Chiral Rabi model with a Kerr term: lowest level of a sector

A doublet (σz = ±1, σ₊ = σ₋† = |↑⟩⟨↓|) couples to untruncated oscillators a and b. In units of a's quantum,
H = a†a + 0.5b†b + 0.25σz + 0.1a†²a² + 0.8(aσ₊ + a†σ₋) + 0.8(b†σ₊ + bσ₋).
Enclose the lowest energy E among the states that H connects to |0,0,↓⟩ (no quanta in a, none in b).

Bounds are rounded outwards (lower ones down, upper ones up). Gaps, misses and percentage errors come from the printed numbers.

aσ₊ annihilates |0,0,↓⟩, and b†σ₊ and a†σ₋ alternately generate |0,0,↓⟩, |0,1,↑⟩, |1,1,↓⟩, |1,2,↑⟩, |2,2,↓⟩, …. In this chain d(n) = ⟨n|H|n⟩ and β(n) = ⟨n−1|H|n⟩², counting sites from 0.
|j,j,↓⟩: d(2j) = j + 0.5j − 0.25 + 0.1j(j−1) = 0.1j² + 1.4j − 0.25, β(2j) = 0.64j.
|j,j+1,↑⟩: d(2j+1) = j + 0.5(j+1) + 0.25 + 0.1j(j−1) = 0.1j² + 1.4j + 0.75, β(2j+1) = 0.64(j+1).
Thus d = −0.25, 0.75, 1.25, 2.25, 2.95, 3.95, 4.85, 5.85, … and β = 0, 0.64, 0.64, 1.28, 1.28, 1.92, 1.92, 2.56, ….

For any weight q > 0, a link can lower the energy by at most qψ(n)² + (β/q)ψ(n−1)², by a completed square. So H ≥ diag R, with R(n) = d(n) − q(n) − β(n+1)/q(n+1) and q(0) = 0. The weights q(2j) = j and q(2j+1) = j+1 give
R(2j) = 0.1j² + 1.4j − 0.25 − j − 0.64 = 0.1j² + 0.4j − 0.89,
R(2j+1) = 0.1j² + 1.4j + 0.75 − (j+1) − 0.64 = 0.1j² + 0.4j − 0.89.
So R = −0.89, −0.89, −0.39, −0.39, 0.31, … and E ≥ R(0) = −0.89.

Now keep sites 0 to 5 exact. For the tail, q(2j) = 1.25j and q(2j+1) = 1.25(j+1) give
R(2j) = 0.1j² + 1.4j − 0.25 − 1.25j − 0.512 = 0.1j² + 0.15j − 0.762,
R(2j+1) = 0.1j² + 1.4j + 0.75 − 1.25(j+1) − 0.512 = 0.1j² + 0.15j − 1.012.
Beyond site 5, R(n) ≥ R(7) = 0.338 ≥ x = −0.808, so there the pivots of H − x, eliminated inwards by p(n) = d(n) − x − β(n+1)/p(n+1), are at least q(n). From q(6) = 3.75, rounding down:
p(5): 4.758 − 1.92/3.75 → 4.246
p(4): 3.758 − 1.92/4.246 → 3.305
p(3): 3.058 − 1.28/3.305 → 2.67
p(2): 2.058 − 1.28/2.67 → 1.578
p(1): 1.558 − 0.64/1.578 → 1.152
p(0): 0.558 − 0.64/1.152 → 0.002
All are positive, so E ≥ −0.808. The state ψ = (20, −14, 7, −3, 1) has Σψ² = 655 and Σdψ² = −100 + 147 + 61.25 + 20.25 + 2.95 = 131.45, and the links subtract 2(280√0.64 + 98√0.64 + 21√1.28 + 3√1.28) ≥ 659.1, so ⟨H⟩ ≤ (131.45 − 659.1)/655 ≤ −0.805.

The coupling lowers the level by S = d(0) − E ≈ 0.556. Each row is a separate certificate, whose pivots keep more digits than the worked ones.
last site kept | lower (pivots) | upper (chain cut there) | gap/S | time
1 | −0.85 | −0.69 | 0.29 | 3 ms
2 | −0.809 | −0.777 | 0.058 | 3 ms
3 | −0.8082 | −0.8018 | 0.012 | 4 ms
5 | −0.806321 | −0.806243 | 1.4e-4 | 4 ms
6 | −0.8062978 | −0.8062924 | 9.7e-6 | 4 ms
8 | −0.806296603 | −0.806296585 | 3.2e-8 | 3 ms

The bound −0.89 misses by 15% of S, of which 56% is ⟨R⟩ − R(0) and 44% the dropped squares. Uncertified, ⟨a†a⟩ ≈ 0.0934, ⟨b†b⟩ ≈ 0.403 and ⟨σz⟩ ≈ −0.380.

Second-order perturbation theory about site 0 gives −0.25 − 0.64/1 ≈ −0.8900, which is too low by 15% of S. Fourth order adds (0.64/1²)(0.64/1 − 0.64/1.5) ≈ 0.1365, and the sum, −0.7535, is too high by 9.5% of S.

With the couplings scaled by λ, new round weights, and the miss and S taken from each row's upper bound:
λ | bound from the least R | E | its miss/S
0.25 | −0.290000 | [−0.289489, −0.289488] | 1.3%
0.5 | −0.41000 | [−0.40269, −0.40268] | 4.8%
1.5 | −1.4500 | [−1.3965, −1.3964] | 4.7%
2 | −2.398 | [−2.151, −2.150] | 13%
3 | −4.350 | [−4.105, −4.104] | 6.4%